Choosing N-representability conditions beyond P, Q and G: 8 electrons in 7 orbitals of the molecule C[As]=O with its C–As bond stretched to 4.65 Å

The molecule CH₃AsO (SMILES C[As]=O), with its C–As bond stretched from 2.00 to 4.65 Å. Bond lengths in Å: As–O 1.58. We keep 8 electrons in 7 atom-centred combinations of RHF/def2-SVP orbitals, and freeze the other 42. They are 1 = sp(As→O), 2 = sp(O→As), 3 = s(As), 4 = pz(As), 5 = pz(O), 6 = sp(C→As), 7 = p(As→C).

H = Σ h_pq E_pq + ½ Σ (pq|rs)(E_pq E_rs − δ_qr E_ps), where E_pq = a_p†a_q + b_p†b_q, and a and b annihilate up and down electrons. Our bounds are for this finite model, defined by these rounded integrals, with h_pq = h_qp, (pq|rs) = (qp|rs) = (rs|pq) and all others zero. Repulsion integrals under 2 were replaced by their mean field. All energies are in millihartree.
h11 = −2728, h22 = −3913, h33 = −2823, h44 = −2493, h55 = −3223, h66 = −1358, h77 = −2408, h12 = −554, h13 = −276, h16 = 3, h17 = −15, h23 = −34, h26 = 4, h27 = −5, h36 = 3, h37 = −31, h45 = −98, h67 = 80
(11|11) = 436, (11|22) = 439, (11|33) = 381, (11|44) = 371, (11|55) = 365, (11|66) = 132, (11|77) = 351, (22|22) = 1032, (22|33) = 288, (22|44) = 323, (22|55) = 768, (22|66) = 147, (22|77) = 320, (33|33) = 483, (33|44) = 395, (33|55) = 251, (33|66) = 130, (33|77) = 382, (44|44) = 400, (44|55) = 289, (44|66) = 128, (44|77) = 339, (55|55) = 778, (55|66) = 140, (55|77) = 285, (66|66) = 525, (66|77) = 145, (77|77) = 370
(12|12) = 20, (13|13) = 50, (14|14) = 38, (15|15) = 11, (17|17) = 25, (23|23) = 4, (24|24) = 2, (25|25) = 88, (26|26) = 5, (27|27) = 4, (34|34) = 79, (37|37) = 76, (45|45) = 6, (47|47) = 21, (56|56) = 2, (57|57) = 3, (67|67) = 4
(11|12) = 39, (11|13) = 41, (11|17) = 2, (11|36) = −2, (11|45) = 11, (11|67) = −11, (22|12) = 36, (22|13) = 69, (22|17) = 2, (22|23) = −35, (22|45) = −3, (22|67) = −35, (33|12) = 6, (33|13) = −26, (33|17) = −2, (33|23) = 9, (33|36) = −3, (33|37) = −6, (33|45) = −4, (33|67) = −5, (44|12) = 17, (44|13) = 22, (44|36) = −2, (44|45) = 4, (44|67) = −6, (55|12) = 15, (55|13) = 54, (55|17) = 2, (55|23) = −27, (55|45) = −12, (55|67) = −32, (66|17) = 3, (66|26) = 2, (66|37) = 17, (66|67) = −3, (77|12) = 12, (77|13) = 14, (77|17) = 3, (77|37) = 8, (77|67) = −6
(12|13) = 16, (12|45) = 7, (13|23) = −8, (13|37) = −2, (13|45) = 8, (13|67) = −3, (14|15) = 14, (14|25) = 17, (14|34) = 27, (14|35) = 3, (15|24) = 2, (15|25) = 12, (15|34) = 14, (17|26) = 2, (17|27) = −3, (17|37) = 17, (23|67) = 2, (25|34) = 11, (25|35) = −3, (26|27) = −4, (26|37) = 2, (27|37) = −4, (34|35) = −5, (34|47) = 2, (37|67) = 2, (56|57) = −2

How cheaply can we bound the energy E of the lowest singlet to within 0.5? The variational 2-RDM (two-electron reduced density matrix) lower bound, or bootstrap, is a semidefinite program. Its unknowns are the one- and two-body moments (expectation values), and it minimizes ⟨H⟩ under conditions that the true state meets. The moments that it finds, the minimizer, need not be those of any state. They can be taken real, and averaged over spin rotations and the changes of orbitals' signs that leave H unchanged. We start with the sum rules ⟨N⟩ = 8, ⟨E_pq N⟩ = 8⟨E_pq⟩ and ⟨S²⟩ = 0, and with ⟨O†O⟩ ≥ 0 for every O that removes two electrons (the P condition), adds two (Q) or moves one (G). At each step we try further conditions, going on to larger ones, up to a limit, if none gains much. We shortlist them by their results, and from that list keep the cheapest that meets the target, or else the cheapest that gains at least three quarters as much as the best.

For orbital 1, say, n1 = E11, m1 = 2 − n1, q1 = n1 − 1, S1 is its spin, and z1 and s1 project on zero and single occupation. A configuration lists the number of electrons in each orbital. The upper bound comes from a trial state, here the lowest singlet eigenvector, at −14513.10. Its main configurations, with their weights rounded down, are 0221111 31.8%, 1121111 22.9%, 1120211 17.8%, 0220211 13.4%, 2020211 3.2%, 2021111 2.2%. Numbers are computed in floating point unless they are called proved. Proved bounds are rounded outwards. Unproved energies and gains can be off by 1 in their last digit, as we round them so that they add up. Working uses the printed numbers, an expectation value given without working uses the unrounded moments, and a 0 may be a small number rounded.

Step 1. P, Q and G give −14523.03, which leaves a gap of 9.93. We show a few of the moments, rounded, in units of 10⁻⁴. We mostly pick ones that differ a lot from the trial state's, or that a test below depends on.
moment | meaning | trial state | minimizer
q7 | excess electrons in p(As→C) | 10 | −115
m3q7 | holes in s(As) times excess electrons in p(As→C) | 8 | 141
S4·S5 | spin correlation of pz(As) and pz(O) | −4401 | −4423
S4·S6 | spin correlation of pz(As) and sp(C→As) | −566 | −1096
S4·S7 | spin correlation of pz(As) and p(As→C) | 500 | 1009
E76 | an electron from sp(C→As) to p(As→C) | 4121 | 4057
E43² | a pair from s(As) to pz(As) | −655 | −848
Against the trial state, the minimizer changes the terms of H that move no electrons by −8.0. Among the others, it saves most on moving an electron from sp(C→As) to p(As→C) (−2.7), then a pair from s(As) to pz(As) (−1.5), then an electron from s(As) to sp(As→O) (−1.5).

Erdahl's T1 condition is ⟨O†O + OO†⟩ ≥ 0 for any sum O of products of three annihilators. The three-body terms cancel. T2 is like T1, but for products of a creator followed by two annihilators. The negative eigenvalues of the whole T1 matrix, over spin orbitals, add up to −3369 in those units, with most weight on products of the orbitals 457 (10%), 467 (7%), 456 (6%) and 367 (5%). Those of T2 add up to −16347, led by 7†67 (4%), 6†67 (3%), 7†46 (3%) and 6†47 (3%).

To find the numbered tests, we scan thousands of simple inequalities at the minimizer, and pick a few that it breaks, favouring short ones with a large estimated gain. For contrast, we sometimes add one that it meets.

(1) An odd number of electrons in s(As), sp(C→As) and p(As→C) leaves a net spin. With Y = m3 − q6 − q7 − 1 and T = S3 + S6 + S7, Y + 2Tz is odd, so its square is at least 1, and averaging over rotations gives 3Y² + 4T² ≥ 3.
⟨Y²⟩ = ⟨3 − m3 + 2 q6 + 2 q7 + 2 z3 − s6 − s7 − 2 m3q6 − 2 m3q7 + 2 q6q7⟩ = 30000 − 205 + 2(−5) + 2(−115) + 2(84) − 9556 − 9422 − 2(1) − 2(141) + 2(−455) = 9551
⟨T²⟩ = ⟨¾ s3 + ¾ s6 + ¾ s7 + 2 S3·S6 + 2 S3·S7 + 2 S6·S7⟩ = ¾(37) + ¾(9556) + ¾(9422) + 2(6) + 2(−22) + 2(−7015) ≈ 199
⟨3Y² + 4T² − 3⟩ = 3(9551) + 4(199) − 30000 = −551, which is impossible. The trial state gives 559. Mixing in 551/1110 ≈ 50% of the trial state would repair it, so alone it can close at most that much of the gap.

(2) W = 5 S4·S5 − 3 S4·S7 vanishes unless pz(As) has an unpaired electron. If only orbital 5 has one too, W ≥ −15/4, and if only 7 has, W ≥ −¾. If both have, W is ½ in the quartet and −4 or 3 in the doublets. So W ≥ −4 s4.
⟨4 s4 + 5 S4·S5 − 3 S4·S7⟩ = 4(6081) + 5(−4423) − 3(1009) = −818, which is impossible. The trial state gives 393. So alone it can close at most 818/1211 ≈ 68% of the gap.

T2′ extends T2 by letting each of its two squares add its own single annihilators, on any of the same orbitals, to O. Braces limit O to some orbitals. Three sets in braces give the orbitals for each of O's three factors. Doublet or quartet limits O to that spin. We can ask that a few orbitals have a positive reduced density matrix, with only the electron numbers and spins that the other orbitals can complete. Its higher moments are new unknowns, shared with any other condition on those orbitals.
A condition's cost is its number of Lagrange multipliers: one for an equation or inequality, and r(r + 1)/2 for each spin block with r rows, which makes 3724 for P, Q and G. Its least eigenvalue is that of its matrix at the current minimizer, in the moments' units, with a row for each distinct product of operators. Its gain is the rise in the bound when we add it and solve again. A density matrix has a row for each allowed state. Higher moments are chosen to make the least eigenvalue as large as possible, even where kept conditions share them.
To search for good orbitals for a type of condition, we estimate the gains of many choices, solve with up to three of the most promising, and list the best. Other candidates may just take the orbitals of a numbered test. In all we solve with 15 conditions, and list 9.
condition | cost | least eigenvalue | gain
(2) alone | 1 | – | 0.14
(1) alone | 1 | – | 0.15
T2′ on {6,7} | 81 | −4.5 | 0.03
density matrix of {4,5,7} | 105 | −19 | 0.76
density matrix of {3,6,7} | 105 | −3.2 | 0.58
T1 on {6,7}{6,7}{3,4,5,7} | 111 | −178 | 2.01
T1 on {4,5,6,7} | 220 | −178 | 1.78
quartet T2 on {4,5,6,7} | 300 | −220 | 1.99
density matrices of {1,2,3}, {4,6,7} and {5,6,7} | 315 | −19 | 2.92
We keep the density matrices of {1,2,3}, {4,6,7} and {5,6,7}, and the gap falls to 7.01.

Step 2.
moment | meaning | trial state | minimizer
s4 | pz(As) singly occupied | 5975 | 6107
S4·S6 | spin correlation of pz(As) and sp(C→As) | −566 | −790
S5·S7 | spin correlation of pz(O) and p(As→C) | −566 | −776
E13² | a pair from s(As) to sp(As→O) | −413 | −645
E74E56 | electrons from pz(As) to p(As→C) and from sp(C→As) to pz(O) | −1583 | −1927

The negative eigenvalues of T1 add up to −2274, led by 566 (8%), 477 (6%), 466 (5%) and 123 (4%). Those of T2 add up to −12674, led by 7†56 (4%), 6†47 (4%), 6†57 (3%) and 7†46 (3%).

(3) X = q4 + q5, the electrons in pz(As) and pz(O) less 2, takes integer values, so X² ≥ X.
⟨X⟩ = ⟨q4 + q5⟩ = −3247 + 3435 = 188
⟨X²⟩ = ⟨2 − s4 − s5 + 2 q4q5⟩ = 20000 − 6107 − 6077 + 2(−3858) = 100
⟨½X(X − 1)⟩ = ½(100) − ½(188) = −44, which is impossible. The trial state gives 44.

(4) This tests the amplitude for moving two electrons from pz(As) and sp(C→As) to pz(O) and p(As→C) with the T2 operators u = E56a6, v = E46a6 and w = E47a6, writing (u,v) for ⟨u†v + vu†⟩.
(u,u) = ⟨½ − ½ s6 − ½ q5q6⟩ = 5000 − ½(9521) − ½(−54) = 266.5
(v,v) = ⟨½ − ½ s6 − ½ q4q6⟩ = 5000 − ½(9521) − ½(49) = 215
(w,w) = ⟨½ − ½ q4q6 − ½ q4q7 + ½ q6q7 − 2 S4·S7⟩ = 5000 − ½(49) − ½(−50) + ½(−476) − 2(658) = 3446.5
(u,v) = ⟨−½ E54q6⟩ = −½(−110) = 55
(u,w) = ⟨½ E74E56⟩ = ½(−1927) = −963.5
(v,w) = ⟨½ E76 − ½ E76m6 + ½ E46E74⟩ = ½(4114) − ½(2025) + ½(−1211) = 439
For O = 3u − 2v + w, (O,O) = 9(266.5) + 4(215) + 3446.5 − 12(55) + 6(−963.5) − 4(439) = −1492, which is impossible. The trial state gives 465. So alone it can close at most 1492/1957 ≈ 76% of the gap.

We solve with 28 conditions, and list 12. From a long list like this one we also drop some at random, but never the best of all.
condition | cost | least eigenvalue | gain
(4) alone | 1 | – | 0.35
density matrix of {4,5} | 15 | −5.6 | 0.09
(3) for every choice of orbitals | 21 | – | 0.09
T2 on {4,5}†{6}{6,7} | 24 | −124 | 0.38
T1 on {3,6,7} | 37 | −35 | 0.45
quartet T2 on {3,4,5} | 45 | −5.2 | 0.00
T2′ on {1,2} | 81 | 6.6 | 0.00
T1 on {6,7}{6,7}{3,4,5,7} | 111 | −155 | 0.79
density matrices of {1,3,7}, {3,4,5} and {3,6,7} | 315 | −4.1 | 1.08
T1 on {6,7}{4,6,7}{2,3,5,6} | 490 | −157 | 0.91
T1 on {1,2,3,4,5} | 875 | −62 | 1.94
density matrix of {1,2,4,5} | 902 | −1.2 | 1.64
We keep T1 on {1,2,3,4,5}, and the gap falls to 5.07.

Step 3.
moment | meaning | trial state | minimizer
q7 | excess electrons in p(As→C) | 10 | −57
S4·S6 | spin correlation of pz(As) and sp(C→As) | −566 | −672
E76 | an electron from sp(C→As) to p(As→C) | 4121 | 4123
E45E76 | electrons from pz(O) to pz(As) and from sp(C→As) to p(As→C) | 3271 | 4467
E74E56 | electrons from pz(As) to p(As→C) and from sp(C→As) to pz(O) | −1583 | −2050

The negative eigenvalues of T1 add up to −1588, led by 566 (12%), 477 (10%), 466 (9%) and 577 (8%). Those of T2 add up to −9869, led by 6†47 (5%), 7†56 (5%), 6†57 (4%) and 7†46 (4%).

(5) This tests the amplitude for moving two electrons from pz(O) and sp(C→As) to pz(As) and p(As→C) with the T2 operators u = E46a6, v = E47a7, w = E56a7 and x = E47a6.
(u,u) = ⟨½ − ½ s6 − ½ q4q6⟩ = 228
(v,v) = ⟨½ − ½ s7 − ½ q4q7⟩ = 310
(w,w) = ⟨½ − ½ q5q6 − ½ q5q7 + ½ q6q7 − 2 S5·S6⟩ = 3665
(x,x) = ⟨½ − ½ q4q6 − ½ q4q7 + ½ q6q7 − 2 S4·S7⟩ = 3643
(u,v) = ⟨½ E76²⟩ = 236
(u,w) = ⟨−½ E45E76 − ½ E75E46⟩ = −1005
(u,x) = ⟨½ E76 − ½ E76m6 + ½ E46E74⟩ = 460
(v,w) = ⟨½ E74E56⟩ = −1025
(v,x) = ⟨−½ E76 + ½ E76n7 − ½ E76q4 − ½ E46E74⟩ = 455
(w,x) = ⟨−½ E54 − ½ E64E56 − ½ E74E57⟩ = 16
For O = 5u + 3v + 2w − x, (O,O) = 25(228) + 9(310) + 4(3665) + 3643 + 30(236) + 20(−1005) − 10(460) + 12(−1025) − 6(455) − 4(16) = −5921, which is impossible. The trial state gives 2645. So alone it can close at most 5921/8566 ≈ 69% of the gap.

(6) The spin of s(As) can't pair fully with sp(As→O) and sp(C→As) at once. They have spin j ≤ 1, and its product with a spin ½ is at least −(j + 1)/2. So S3·(S1 + S6) ≥ −s3.
⟨s3 + S1·S3 + S3·S6⟩ = 45 + (−10) + (−18) = 17, so it holds. The trial state gives 32.

We solve with 22 conditions, and list 12.
condition | cost | least eigenvalue | gain
(5) alone | 1 | – | 0.22
(5) with any coefficients | 10 | −154 | 0.23
density matrix of {1,3,6} | 105 | −0.47 | 0.07
T1 on {6,7}{5,6,7}{3,4,6,7} | 281 | −173 | 0.35
density matrices of all pairs | 315 | −1.3 | 0.00
T2′ on {1,3,7} | 606 | −17 | 0.05
T1 on {3,4,5,6,7} | 875 | −175 | 0.46
density matrix of {1,2,4,5} | 902 | −0.32 | 0.45
quartet T2 on {3,4,5,6,7} | 1275 | −168 | 0.38
density matrices of {1,2,3,7} and {4,5,6,7} | 1804 | −6.1 | 1.14
T2 on {4,5,6,7}†{4,6,7}{5,6,7} | 1896 | −264 | 0.34
T1 on {1,3,4,5,6,7} | 2695 | −178 | 0.54
We keep the density matrices of {1,2,3,7} and {4,5,6,7}, and the gap falls to 3.93.

Step 4.
moment | meaning | trial state | minimizer
S4·S6 | spin correlation of pz(As) and sp(C→As) | −566 | −720
S4·S7 | spin correlation of pz(As) and p(As→C) | 500 | 601
S5·S7 | spin correlation of pz(O) and p(As→C) | −566 | −690
E13 | an electron from s(As) to sp(As→O) | 258 | 248
E76 | an electron from sp(C→As) to p(As→C) | 4121 | 4089
Against the trial state, the minimizer changes the terms of H that move no electrons by −3.2. Among the others, it saves most on moving an electron from s(As) to sp(As→O) (−0.7), then an electron from sp(C→As) to p(As→C) (−0.6), then a pair from s(As) to pz(As) (−0.4).

The negative eigenvalues of T1 add up to −693, led by 166 (6%), 277 (6%), 667 (5%) and 467 (5%). Those of T2 add up to −4267, led by 7†67 (3%), 7†16 (2%), 6†67 (2%) and 7†66 (2%).

We solve with 17 conditions, and list 11.
condition | cost | least eigenvalue | gain
density matrices of {1,2,4}, {1,6,7}, {3,4,5} and {3,6,7} | 420 | −1.2 | 0.47
density matrix of {2,3,4,5} | 902 | −0.45 | 0.48
quartet T2 on {1,2,3,6,7} | 1275 | −26 | 0.21
T1 on {1,2,3,4,6,7} | 2695 | −43 | 0.44
T1 on {1,3,4,5,6,7} | 2695 | −26 | 0.12
T2 on {1,2,3,7}†{1,2,6,7}{2,3,6,7} | 5098 | −48 | 0.41
quartet T2 on {1,2,3,4,7}†{1,3,4,5,6,7}{2,3,4,5,6,7} | 5565 | −37 | 0.62
all of T1 | 6958 | −46 | 0.64
T2′ on {1,2,3,4,5} | 10455 | −21 | 0.98
quartet T2 | 10878 | −53 | 1.02
T2 on {1,2,3,5,7}†{1,2,3,6,7}{2,4,5,6,7} | 25675 | −57 | 1.07
We keep T2′ on {1,2,3,4,5}, and the gap falls to 2.95.

Step 5.
moment | meaning | trial state | minimizer
q7 | excess electrons in p(As→C) | 10 | −28
S4·S6 | spin correlation of pz(As) and sp(C→As) | −566 | −608
E76 | an electron from sp(C→As) to p(As→C) | 4121 | 4114
E21q7 | an electron from sp(As→O) to sp(O→As), times excess electrons in p(As→C) | 4 | −86
E71E26 | electrons from sp(As→O) to p(As→C) and from sp(C→As) to sp(O→As) | −1783 | −1884

The negative eigenvalues of T1 add up to −489, led by 277 (10%), 166 (7%), 667 (7%) and 467 (6%). Those of T2 add up to −2656, led by 6†67 (3%), 7†67 (3%), 7†16 (3%) and 7†66 (3%).

(7) This tests the amplitude for moving two electrons from sp(As→O) and sp(C→As) to sp(O→As) and p(As→C) with the T2 operators u = E17a7, v = E26a6, w = E27a7 and x = E26a7.
(u,u) = ⟨½ − ½ s7 − ½ q1q7⟩ = 246
(v,v) = ⟨½ − ½ s6 − ½ q2q6⟩ = 238
(w,w) = ⟨½ − ½ s7 − ½ q2q7⟩ = 262
(x,x) = ⟨½ − ½ q2q6 − ½ q2q7 + ½ q6q7 − 2 S2·S6⟩ = 4596
(u,v) = 0
(u,w) = ⟨−½ E21q7⟩ = 43
(u,x) = ⟨½ E71E26⟩ = −942
(v,w) = ⟨½ E76²⟩ = 231
(v,x) = ⟨−½ E76m6 − ½ E76q2 − ½ E26E72⟩ = −508
(w,x) = ⟨½ E76n7 + ½ E26E72⟩ = −508
For O = 4u + 4v − 2w + x, (O,O) = 16(246) + 16(238) + 4(262) + 4596 + 32(0) − 16(43) + 8(−942) − 16(231) + 8(−508) − 4(−508) = −564, which is impossible. The trial state gives 511. So alone it can close at most 564/1075 ≈ 52% of the gap.

condition | cost | least eigenvalue | gain
(7) alone | 1 | – | 0.03
density matrix of {1,2,6,7} | 902 | −0.99 | 0.33
all of T1 | 6958 | −42 | 0.53
quartet T2 | 10878 | −29 | 0.57
T2 on {1,2,3,5,7}†{1,2,3,6,7}{2,4,5,6,7} | 25675 | −45 | 0.71
T2′ on {1,2,3,4,6,7} | 30201 | −95 | 1.56
We keep T2′ on {1,2,3,4,6,7}, and the gap falls to 1.39.

Step 6.
moment | meaning | trial state | minimizer
S4·S6 | spin correlation of pz(As) and sp(C→As) | −566 | −622
S5·S6 | spin correlation of pz(O) and sp(C→As) | 500 | 541
S5·S7 | spin correlation of pz(O) and p(As→C) | −566 | −619
E13 | an electron from s(As) to sp(As→O) | 258 | 261
E76 | an electron from sp(C→As) to p(As→C) | 4121 | 4096

The negative eigenvalues of T1 add up to −124, led by 457 (8%), 126 (7%), 456 (7%) and 445 (7%). Those of T2 add up to −530, led by 5†45 (6%), 4†45 (4%), 6†45 (4%) and 4†15 (4%).

condition | cost | least eigenvalue | gain
density matrices of all pairs | 315 | 0.19 | 0.00
density matrices of {1,2,4}, {1,2,5}, {1,2,6} and {1,3,4} | 420 | 0.02 | 0.00
all of T1 | 6958 | −19 | 0.04
T2 on {1,2,3,5,7}†{1,2,3,6,7}{2,4,5,6,7} | 25675 | −2.6 | 0.03
T2′ on {2,3,4,5,6,7} | 30201 | −32 | 0.34
The last addition has cut the gain of all of T1 from 0.53 to 0.04. We keep T2′ on {2,3,4,5,6,7}, and the gap falls to 1.05.

In one more step we solve with 4 conditions, but the one that we would keep narrows the gap by only 3%. We stop without it.

These six additions cost 73851, and fall short of the target. Leaving out each addition in turn would lose 0.00, 0.00, 0.02, 0.29, 0.80 and 0.34. For comparison, P, Q and G would leave 5.06 with all of T1 at a cost of 6958, or 0.42 with all of T2′ at a cost of 74781.

For the conditions that we kept, the Lagrange multipliers write H as a constant plus terms with nonnegative expectation values (a sum-of-squares certificate, too long to print). Rounding them and the trial state, checking in exact arithmetic and rounding the result outwards proves −14514.16 ≤ E ≤ −14513.09.
Evaluating the certificate in the trial state shows where the remaining gap is, rounded so as to add up: 0.06 in Q, 0.21 in G, 0.04 in the density matrices of {1,2,3,7} and {4,5,6,7}, 0.26 in T2′ on {1,2,3,4,5}, 0.24 in T2′ on {1,2,3,4,6,7} and 0.24 in T2′ on {2,3,4,5,6,7}. The other conditions have under 0.01 each.